Vibrational levels v = 0 to 6 of ⁶Li²⁸Si⁻

The ³Σ⁻ state of ⁶Li²⁸Si⁻, not rotating and with electron spin ignored, is modelled in cm⁻¹ on the whole line by

H = −4.903 d²/dx² + V, V = 6890y² + 300y³ + 400y⁴ − 100y⁵, y = 1 − e⁻ˣ < 1.

Here x = 1.2(r − 2.538) for a bond length r in Å, and the reduced mass 4.9507 u gives the kinetic coefficient K = 4.903. V was fitted to B3LYP/def2-TZVPPD energies from 2.13 to 3.38 Å (rms error 5 cm⁻¹ about its unrounded minimum) and made to keep a single well outside that range; the rounded numbers define H.

Enclose the eigenvalues E₀ < … < E₆. Could a single Morse curve have these 7 levels? All claims are about this model, not about experiment.

Bounds, including derived ones and any figure marked "at least", are rounded outwards (lower ones down, upper ones up). Unless stated otherwise, widths and differences come from the printed numbers.

A lower bound on E₆ from a trial function needs one on E₇ first. The Morse curve M = 7070(y + 0.005)² − 30 lies under V, since V − M ≈ 29.82 − 70.7y − 180y² + 300y³ + 400y⁴ − 100y⁵ is never negative for y ≤ 1 (Sturm's theorem). Its levels, 374.2284(v + ½) − 4.903(v + ½)² − 30, are lower bounds by the min–max principle: E₀ ≥ 155.8, E₁ ≥ 520.3, E₂ ≥ 874.9, E₃ ≥ 1219.7, E₄ ≥ 1554.7, E₅ ≥ 1879.9, E₆ ≥ 2195.3 and E₇ ≥ 2500.9.

As trial functions take φ_v = exp(−(37.54 − v)x − 37.9e⁻ˣ) L_v^(75.08 − 2v)(75.8e⁻ˣ), with L a Laguerre polynomial. They are the eigenfunctions of a Morse curve close to 7042.7(y + 0.00369)², and their mean energies ε and variances σ² are rational. Kato's inequalities, ε − σ²/(β − ε) ≤ E_v ≤ ε + σ²/(ε − α) for E_(v−1) ≤ α < ε < β ≤ E_(v+1), pass each level's best bound so far to its neighbour. Going down, the first step is 2210.0855 − 109.20/(2500.9 − 2210.0855) for E₆. Going up from E₀ ≤ 182.904, the first step is 542.0708 + 63.539/359.1668 for E₁.

v | ε | σ² | lower | upper
0 | 182.9032 | 28.08 | 182.825 | 182.904
1 | 542.0708 | 63.539 | 541.889 | 542.248
2 | 892.7974 | 70.536 | 892.591 | 892.999
3 | 1235.0210 | 62.135 | 1234.834 | 1235.203
4 | 1568.6819 | 54.162 | 1568.515 | 1568.845
5 | 1893.7220 | 63.940 | 1893.519 | 1893.919
6 | 2210.0855 | 109.20 | 2209.710 | 2210.431

Lehmann's method uses all functions at once: if (H − λ)(H − 2500.9) is negative on a j-dimensional space, at least j levels lie between λ and 2500.9, and as at most 7 lie below that, E_(7−j) > λ. Take exp(−(31.54 + k)x − 37.9e⁻ˣ) for k = 0, …, N − 1, which span φ₀ to φ₆ at N = 7. With Ritz values from above, the widths for some of the levels, in parts per million of the fundamental (359.2 cm⁻¹), are as follows. The first row is the table above, and the others are taken before rounding. Only the first row's time includes optimizing the exponents.

functions | E₀ | E₁ | E₃ | E₄ | E₅ | E₆ | time
one each | 220 | 1000 | 1000 | 920 | 1100 | 2000 | 600 ms
N = 7 | 0.0035 | 0.028 | 18 | 100 | 210 | 790 | 10 ms
N = 11 | <0.001 | <0.001 | <0.001 | 0.0018 | 0.18 | 34 | 10 ms
N = 15 | <0.001 | <0.001 | <0.001 | <0.001 | <0.001 | <0.001 | 20 ms

Combining the same 7 functions divides the width by 63000 for E₀, and by 2.5 for E₆. For v = 2, 3 and 4, ε is provably below E_v (by up to 0.015), so the mean alone would have been a false upper bound. The best of these enclosures for ⁶Li²⁸Si⁻, rounded outwards, are:

v | E_v | E_v − 2E_(v−1) + E_(v−2)
0 | [182.83216, 182.83217] | –
1 | [542.04376, 542.04377] | –
2 | [892.80089, 892.80090] | [−8.45449, −8.45445]
3 | [1235.03571, 1235.03572] | [−8.52233, −8.52229]
4 | [1568.68343, 1568.68344] | [−8.58712, −8.58708]
5 | [1893.68217, 1893.68218] | [−8.64900, −8.64896]
6 | [2209.97280, 2209.97281] | [−8.70813, −8.70809]

A Morse spectrum has equal second differences, so these levels are not one. Extrapolating it from the lowest three gives 15E₂ − 24E₁ + 10E₀ for v = 6. That lies in [2211.28447, 2211.28496], and is too high by at least 1.3 cm⁻¹.

Gaps and ratios use the printed bounds unless stated. Intermediate decimals and uncertified values are each rounded from full precision.